Order of two Bloch levels at k = (1/2, 0, 1/2) in a body-centred tetragonal lattice with space group I4₁/a

A particle in the infinite continuum has H = −∇² + V, with

V = −0.5 C₁ − 0.3 C₂
C₁ = cos 2x − cos 2y
C₂ = sin(2x − y) sin z + cos(x + 2y) cos z

The coordinates are the phases bᵢ·r of the conventional cell's reciprocal basis, so ∇² = ∂x² + ∂y² + 1.5∂z², with energies in units of ħ²b₁²/2m. Reciprocal vectors G = (h, j, l) have integer entries with h + j + l even, and |G|² = h² + j² + 1.5l².

At Bloch vector k = (1/2, 0, 1/2), sector A is even under (x, y, z) → (−x, −y, −z). Sector B is odd under (−x, −y, −z). Bound their lowest levels, E_A and E_B, and Δ = E_B − E_A.

Bounds are rounded outwards (lower ones down, upper ones up), and each term in a sum's upper bound is rounded up. Percentages and bounds on Δ come from the printed numbers.

Term by term V ≥ −(0.5×2 + 0.3×2) = −1.6, and subdividing the cell proves V ≥ v = −1.43.

Sector A has symmetrized waves of kinetic energy 0.625, 1.625, 1.625, …, of which twelve are needed.

function | kinetic energy t | mean square
f₁ = cos(x/2 + z/2) | 0.625 | 1/2
f₂ = cos(3x/2 − z/2) | 2.625 | 1/2
f₃ = cos(3x/2 − y + z/2) | 3.625 | 1/2
f₄ = cos(x/2 + 2y + z/2) | 4.625 | 1/2
f₅ = cos(x/2 − 2y + z/2) | 4.625 | 1/2
f₆ = cos(5x/2 + z/2) | 6.625 | 1/2
f₇ = cos(3x/2 + 2y − z/2) | 6.625 | 1/2
f₈ = cos(3x/2 − y − 3z/2) | 6.625 | 1/2
f₉ = cos(5x/2 − y − z/2) | 7.625 | 1/2
f₁₀ = cos(x/2 + 2y − 3z/2) | 7.625 | 1/2
f₁₁ = cos(3x/2 + 2y + 3z/2) | 9.625 | 1/2
f₁₂ = cos(5x/2 − y + 3z/2) | 10.625 | 1/2

C₁f₁ = (1/2) f₂ − (1/2) f₄ − (1/2) f₅ + (1/2) f₆
C₂f₁ = −(1/4) f₃ + (1/4) f₄ + (1/4) f₇ + (1/4) f₈ + (1/4) f₉ + (1/4) f₁₀ + (1/4) f₁₁ − (1/4) f₁₂
Vf₁ = −0.25 f₂ + 0.075 f₃ + 0.175 f₄ + 0.25 f₅ − 0.25 f₆ − 0.075 f₇ − 0.075 f₈ − 0.075 f₉ − 0.075 f₁₀ − 0.075 f₁₁ + 0.075 f₁₂

So f₁ has energy θ = 0.625, and squared couplings (after normalization) w₂ = 0.25² = 0.0625, w₃ = 0.075² = 0.005625, w₄ = 0.175² = 0.030625, w₅ = 0.25² = 0.0625, w₆ = 0.25² = 0.0625, w₇ = 0.075² = 0.005625, w₈ = 0.075² = 0.005625, w₉ = 0.075² = 0.005625, w₁₀ = 0.075² = 0.005625, w₁₁ = 0.075² = 0.005625 and w₁₂ = 0.075² = 0.005625. Orthogonal to f₁, H ≥ t + v ≥ 1.625 − 1.43 = 0.195. By the Schur complement, any E below 0.195 with Σ w/(t + v − E) ≤ θ − E is a lower bound. At E = 0.19 the sum is 0.0625/1.005 + 0.005625/2.005 + 0.093125/3.005 + 0.07375/5.005 + 0.01125/6.005 + 0.005625/8.005 + 0.005625/9.005 ≤ 0.063 + 0.003 + 0.031 + 0.015 + 0.002 + 0.001 + 0.001 = 0.116, and θ − E = 0.435, so E_A ≥ 0.19. Temple's inequality gives nothing from f₁, since 0.195, the bound on the sector's second level, doesn't exceed θ. V averages 0 in f₂, so f₁ + u f₂ has energy (0.625 − 0.5 u + 2.625 u²)/(1 + u²), and u = 0.12 gives E_A ≤ 0.60.

Sector B starts at t = 0.625, 1.625, 1.625, …, of which twelve are needed.

function | t | mean square
g₁ = sin(x/2 + z/2) | 0.625 | 1/2
g₂ = sin(3x/2 − z/2) | 2.625 | 1/2
g₃ = sin(3x/2 − y + z/2) | 3.625 | 1/2
g₄ = sin(x/2 + 2y + z/2) | 4.625 | 1/2
g₅ = sin(x/2 − 2y + z/2) | 4.625 | 1/2
g₆ = sin(5x/2 + z/2) | 6.625 | 1/2
g₇ = sin(3x/2 + 2y − z/2) | 6.625 | 1/2
g₈ = sin(3x/2 − y − 3z/2) | 6.625 | 1/2
g₉ = sin(5x/2 − y − z/2) | 7.625 | 1/2
g₁₀ = sin(x/2 + 2y − 3z/2) | 7.625 | 1/2
g₁₁ = sin(3x/2 + 2y + 3z/2) | 9.625 | 1/2
g₁₂ = sin(5x/2 − y + 3z/2) | 10.625 | 1/2

C₁g₁ = −(1/2) g₂ − (1/2) g₄ − (1/2) g₅ + (1/2) g₆
C₂g₁ = (1/4) g₃ − (1/4) g₄ + (1/4) g₇ − (1/4) g₈ + (1/4) g₉ − (1/4) g₁₀ + (1/4) g₁₁ − (1/4) g₁₂
Vg₁ = 0.25 g₂ − 0.075 g₃ + 0.325 g₄ + 0.25 g₅ − 0.25 g₆ − 0.075 g₇ + 0.075 g₈ − 0.075 g₉ + 0.075 g₁₀ − 0.075 g₁₁ + 0.075 g₁₂

Here θ = 0.625, and w₂ = 0.25² = 0.0625, w₃ = 0.075² = 0.005625, w₄ = 0.325² = 0.105625, w₅ = 0.25² = 0.0625, w₆ = 0.25² = 0.0625, w₇ = 0.075² = 0.005625, w₈ = 0.075² = 0.005625, w₉ = 0.075² = 0.005625, w₁₀ = 0.075² = 0.005625, w₁₁ = 0.075² = 0.005625 and w₁₂ = 0.075² = 0.005625. E must stay below 1.625 − 1.43 = 0.195. At E = 0.19 the sum is 0.0625/1.005 + 0.005625/2.005 + 0.168125/3.005 + 0.07375/5.005 + 0.01125/6.005 + 0.005625/8.005 + 0.005625/9.005 ≤ 0.063 + 0.003 + 0.056 + 0.015 + 0.002 + 0.001 + 0.001 = 0.141, and θ − E = 0.435, so E_B ≥ 0.19. Temple fails, as 0.195 ≤ θ. V averages 0 in g₂, so g₁ + u g₂ has energy (0.625 + 0.5 u + 2.625 u²)/(1 + u²), and u = −0.12 gives E_B ≤ 0.60.

So far −0.41 ≤ Δ ≤ 0.41, which leaves the order open. Now let P project on a sector's n functions of least kinetic energy, listed above or not. Ritz's upper bound ignores the rest. Schur's lower bound keeps the couplings to them, but lowers V to −1.43 among them. Aronszajn's lowers W = V + 1.43 ≥ 0 to WP(PWP)⁻¹PW, and also bounds the second level, which Temple's inequality needs.

sector | n | Ritz (upper) | Schur | Aronszajn | Temple | (upper − best lower)/splitting | time
A | 1 | 0.63 | 0.19 | 0.19 | no bound | 1934% | 5 ms
A | 3 | 0.63 | 0.47 | 0.49 | 0.19 | 615% | 4 ms
A | 7 | 0.593 | 0.540 | 0.542 | 0.320 | 224% | 5 ms
A | 17 | 0.5592 | 0.5553 | 0.5554 | 0.5226 | 17% | 7 ms
A | 41 | 0.556093 | 0.556004 | 0.556005 | 0.554332 | 0.39% | 10 ms
A | 91 | 0.5560141 | 0.5560123 | 0.5560123 | 0.5559593 | 0.0079% | 27 ms
A | 202 | 0.55601242 | 0.55601241 | 0.55601241 | 0.55601227 | 4.4×10⁻⁵% | 0.1 s
B | 1 | 0.63 | 0.19 | 0.19 | no bound | 1934% | 4 ms
B | 3 | 0.63 | 0.45 | 0.47 | 0.11 | 703% | 6 ms
B | 7 | 0.593 | 0.508 | 0.513 | 0.235 | 352% | 5 ms
B | 17 | 0.5366 | 0.5326 | 0.5326 | 0.5025 | 18% | 7 ms
B | 41 | 0.53341 | 0.53324 | 0.53325 | 0.53070 | 0.70% | 13 ms
B | 91 | 0.5332635 | 0.5332608 | 0.5332609 | 0.5331952 | 0.011% | 31 ms
B | 202 | 0.53326105 | 0.53326103 | 0.53326103 | 0.53326072 | 8.8×10⁻⁵% | 0.1 s

Hence −0.02275139 ≤ Δ ≤ −0.02275136, and B is lower. Among all the levels at this k (uncertified), E_A is band 2 and E_B is band 1.

First-order perturbation theory gives Δ = 0, missing the splitting. Second order gives 0.625 − 0.0625/2 − 0.005625/3 − 0.093125/4 − 0.07375/6 − 0.01125/7 − 0.005625/9 − 0.005625/10 ≈ 0.55351 for A, which is provably too low, by about 11% of |Δ|. For B it gives 0.625 − 0.0625/2 − 0.005625/3 − 0.168125/4 − 0.07375/6 − 0.01125/7 − 0.005625/9 − 0.005625/10 ≈ 0.53476, which is provably too high, by about 6.6% of |Δ|.

Against E_A ≈ 0.5560, at n = 7 the Ritz value, 0.5922, is 0.0362 too high and the Schur bound, 0.5404, is 0.0156 too low. The omitted part of the state has mean kinetic energy 5.3 and mean potential −0.05 (uncertified), where the bound assumes −1.43. Giving every omitted function the least of their kinetic energies, 4.625, makes the Schur bound 0.5237, which multiplies its error by 2.1. Using the floor −1.6 instead makes the Schur bound 0.5375, which multiplies its error by 1.2.